A characteristic polynomial for Rydberg atoms with blockade on a pentagon

The bonds ⟨ij⟩ are 1–2, 1–5, 2–3, 3–4, 4–5. Each atom is 0 or 1 (excited, at energy δ), and bonded atoms are never both excited. Each allowed flip has amplitude −g. Enclose the lowest eigenvalue E₀ for
  (a) g = 1; δ = 1
  (b) g = 1; δ = −3

Bounds are rounded outwards (lower ones down, upper ones up). Percentages come from the rounded numbers as printed.

(a) No off-diagonal element is positive, so by Perron–Frobenius some ground state is nonnegative and has every symmetry. Up to the site permutations (1 2 3 4 5) and (1 2)(3 5), the amplitudes (with their weights) are ψ₁ on 00000 (1), ψ₂ on 10000 (5), ψ₃ on 10100 (5). The weight w counts the configurations that share an amplitude. H is symmetric for the squared norm Σ wψ², and ⟨H⟩ = Σ wψ(Hψ)/Σ wψ². On the amplitudes, H acts as
  (Hψ)₁ = −5ψ₂
  (Hψ)₂ = −ψ₁ + ψ₂ − 2ψ₃
  (Hψ)₃ = −2ψ₂ + 2ψ₃
The sums of the principal minors, size by size, are 1 + 2 = 3; −5 − 2 = −7; −10. So q(x) = det(x − H) = x³ − 3x² − 7x + 10.

Expand about a whole number just below the spectrum: q(−3 + u) = u³ − 12u² + 38u − 23. The roots u are real because H is Hermitian, and positive because the signs alternate. With cₖ the coefficient of uᵏ, Σ 1/u = −c₁/c₀ and Σ 1/u² = (c₁² − 2c₀c₂)/c₀², and each sum exceeds the term of the lowest root. Σ 1/u = 38/23 gives E₀ ≥ −2.3948 (Newton's step), and Σ 1/u² = (38² − 2·23·12)/23² gives E₀ ≥ −3 + 23/√892 ≥ −2.2300. The quotient of the sums is a weighted mean of the roots, so E₀ ≤ −3 + 38·23/892 ≤ −2.0201. The trial state ψ = (9, 4, 2) has Hψ = (−20, −9, −4) and ⟨H⟩ = (−180 − 180 − 40)/(81 + 80 + 20) = −400/181 ≤ −2.2099.

Hence −2.2300 ≤ E₀ ≤ −2.2099, a gap of 0.91% of the trial energy's depth below the best unsymmetrized configuration (at 0). Numerically (uncertified) E₀ ≈ −2.2111, so the lower bound has 94% of the slack.

(b) Now
  (Hψ)₁ = −5ψ₂
  (Hψ)₂ = −ψ₁ − 3ψ₂ − 2ψ₃
  (Hψ)₃ = −2ψ₂ − 6ψ₃
The minors add to −3 − 6 = −9; −5 + 14 = 9; 30. So q(x) = x³ + 9x² + 9x − 30.

Now q(−8 + u) = u³ − 15u² + 57u − 38. Σ 1/u = 3/2 gives E₀ ≥ −7.3334, and Σ 1/u² = (57² − 2·38·15)/38² gives E₀ ≥ −8 + 38/√2109 ≥ −7.1726. Their quotient gives E₀ ≤ −8 + 57·38/2109 ≤ −6.9729. The trial state ψ = (3, 4, 7) has Hψ = (−20, −29, −50) and ⟨H⟩ = (−60 − 580 − 1750)/(9 + 80 + 245) = −1195/167 ≤ −7.1556.

Hence −7.1726 ≤ E₀ ≤ −7.1556, a gap of 1.5% of the trial energy's depth below the best unsymmetrized configuration (at −6). Numerically E₀ ≈ −7.1567, so the lower bound has 94% of the slack.